Certifying the spin gap of dodecahexaene in the Hubbard model

The molecule is C₁₂H₁₄, with the SMILES C=CC=CC=CC=CC=CC=C. Its 12 carbons, numbered in that order, have one π orbital each, and the 11 bonds are 1–2–…–12. The Hamiltonian is H = −t Σ hᵢⱼ + U Σ nᵢ↑nᵢ↓, where hᵢⱼ = Σσ (c†ᵢσ cⱼσ + h.c.) hops along a bond. Here t = 1 and U = 2, so energies are in units of t.

For 12 π electrons in this finite lattice model, E(S) is the lowest energy with total spin S. Which spin lies lowest, and by how much?

Bounds are rounded outwards (lower ones down, upper ones up). Gaps and percentages come from the rounded numbers.

The Hückel levels are ±1.942, ±1.771, ±1.497, ±1.136, ±0.709 and ±0.241, so 12 free electrons close a shell below a gap of 0.482. Atom by atom, the frontier orbitals are (0.39, 0.09, −0.37, −0.18, 0.32, 0.26, −0.26, −0.32, 0.18, 0.37, −0.09, −0.39) at −0.241 and (0.39, −0.09, −0.37, 0.18, 0.32, −0.26, −0.26, 0.32, 0.18, −0.37, −0.09, 0.39) at 0.241. Atoms 1, 3, 5, 7, 9 and 11 form one sublattice, against six in the other, so Lieb's theorem gives S = 0, but not the size of the gap. The table has the first four of the seven possible spins.

S | multiplets | free electrons | E(S) ≤ (Lanczos vector)
0 | 226,512 | −14.59 | −9.593
1 | 382,239 | −14.11 | −9.271
2 | 196,625 | −12.69 | −8.285
3 | 44,044 | −10.42 | −6.726

The trial states suggest Δ = E(1) − E(0) ≈ 0.322, but a positive lower bound on Δ needs a lower bound on E(1) above −9.593. We minimize ⟨H⟩ over moments for which ⟨A†B⟩ is a positive semidefinite matrix, and verify the dual solution in interval arithmetic. The sector enters as ⟨A†Z⟩ = 0 for Z = Σnᵢ − 12 and the total Sᶻ − S and S⁺, which annihilate a multiplet's top state. Moments are averaged over particle–hole conjugation and the symmetry (1↔12, 2↔11, 3↔10, 4↔9, 5↔8, 6↔7). Rung 0 draws A and B from 1, cᵢσ, nᵢ, nᵢ↑nᵢ↓, cᵢ↑cᵢ↓ and the spins Sᵢ, and each later rung adds a family, all together with adjoints, spin-rotated images and i ↔ j.

rung | added | moments | seconds | E(0) ≥ | E(1) ≥ | Δ ≥ | Δ ≤
0 | – | 171 and 294 | 0.2 | −14.593 | −14.111 | −4.518 | 5.322
1 | nᵢ↓cᵢ↑ on the 12 atoms | 222 and 396 | 0.3 | −10.176 | −9.801 | −0.208 | 0.905
2 | Sᶻᵢcⱼ↑ + S⁻ᵢcⱼ↓ on the 11 bonds | 387 and 736 | 0.8 | −9.863 | −9.519 | 0.074 | 0.592
3 | Sᶻᵢcₖ↑ + S⁻ᵢcₖ↓ on the 10 pairs i, k two bonds apart | 628 and 1226 | 2.7 | −9.761 | −9.462 | 0.131 | 0.490
4 | c†ᵢσ cⱼσ′ and cᵢσ cⱼσ′ on the 11 bonds | 833 and 1693 | 7.7 | −9.750 | −9.450 | 0.143 | 0.479
5 | nᵢcⱼ↑ on the 11 bonds | 1155 and 2355 | 16 | −9.739 | −9.425 | 0.168 | 0.468
6 | c†ⱼ↓cᵢ↑cᵢ↓ on the 11 bonds | 1567 and 3197 | 28 | −9.684 | −9.370 | 0.223 | 0.413

Rung 2 is the first to prove Δ > 0, and the last bracket is 59% as wide as the expected gap. For the other spins, rung 1 without the condition on S⁺ gives E(S) ≥ −8.792 for all S ≥ 2. So the ground state is a singlet, and these bounds put every other spin at least 0.223 higher. The differences of each rung's two lower bounds, 0.375, 0.344, 0.299, 0.300, 0.314 and 0.314 from rung 1 on, are only estimates. At rung 4, a rotation-invariant mixture with only ⟨S²⟩ ≥ 2 has 833 moments and gives E(1) ≥ −9.744, a loss of 0.294. Keeping Sᶻ = 1 but dropping the condition on S⁺ gives −9.450, with no loss at these digits.

Some uncertified moments at rung 6, beside the symmetry-averaged trial states', are:

moment | S = 0, optimum | S = 0, trial | S = 1, optimum | S = 1, trial
⟨Sᶻ₁⟩ | 0.000 | 0.000 | 0.195 | 0.204
⟨Sᶻ₂⟩ | 0.000 | 0.000 | −0.031 | −0.050
⟨Sᶻ₃⟩ | 0.000 | 0.000 | 0.155 | 0.179
⟨Sᶻ₄⟩ | 0.000 | 0.000 | 0.007 | −0.014
⟨Sᶻ₅⟩ | 0.000 | 0.000 | 0.113 | 0.127
⟨Sᶻ₆⟩ | 0.000 | 0.000 | 0.061 | 0.054
⟨h₁₂⟩ | 1.523 | 1.576 | 1.385 | 1.422
⟨h₂₃⟩ | 0.976 | 0.923 | 1.099 | 1.088
⟨h₃₄⟩ | 1.347 | 1.403 | 1.117 | 1.100
⟨h₄₅⟩ | 1.061 | 1.007 | 1.259 | 1.302
⟨h₅₆⟩ | 1.311 | 1.367 | 1.030 | 0.972
⟨h₆₇⟩ | 1.077 | 1.024 | 1.300 | 1.369
electrons per orbital at −0.709 | 1.870 | 1.880 | 1.804 | 1.859
electrons per orbital at −0.241 | 1.664 | 1.782 | 1.088 | 1.029
electrons per orbital at 0.241 | 0.336 | 0.218 | 0.912 | 0.971
electrons per orbital at 0.709 | 0.130 | 0.120 | 0.196 | 0.141

For other values of U the first rungs give these lower bounds on Δ.

U | E(0) ≤ | E(1) ≤ | difference | rung 1 | rung 2 | rung 3 | rung 4 | rung 5
1 | −11.840 | −11.451 | 0.389 | 0.191 | 0.289 | 0.318 | 0.325 | 0.338
4 | −6.526 | −6.298 | 0.228 | −0.688 | −0.204 | −0.078 | −0.069 | −0.044
8 | −3.728 | −3.596 | 0.132 | −0.721 | −0.285 | −0.105 | −0.102 | −0.089
16 | −1.943 | −1.874 | 0.069 | −0.449 | −0.194 | −0.051 | −0.050 | −0.046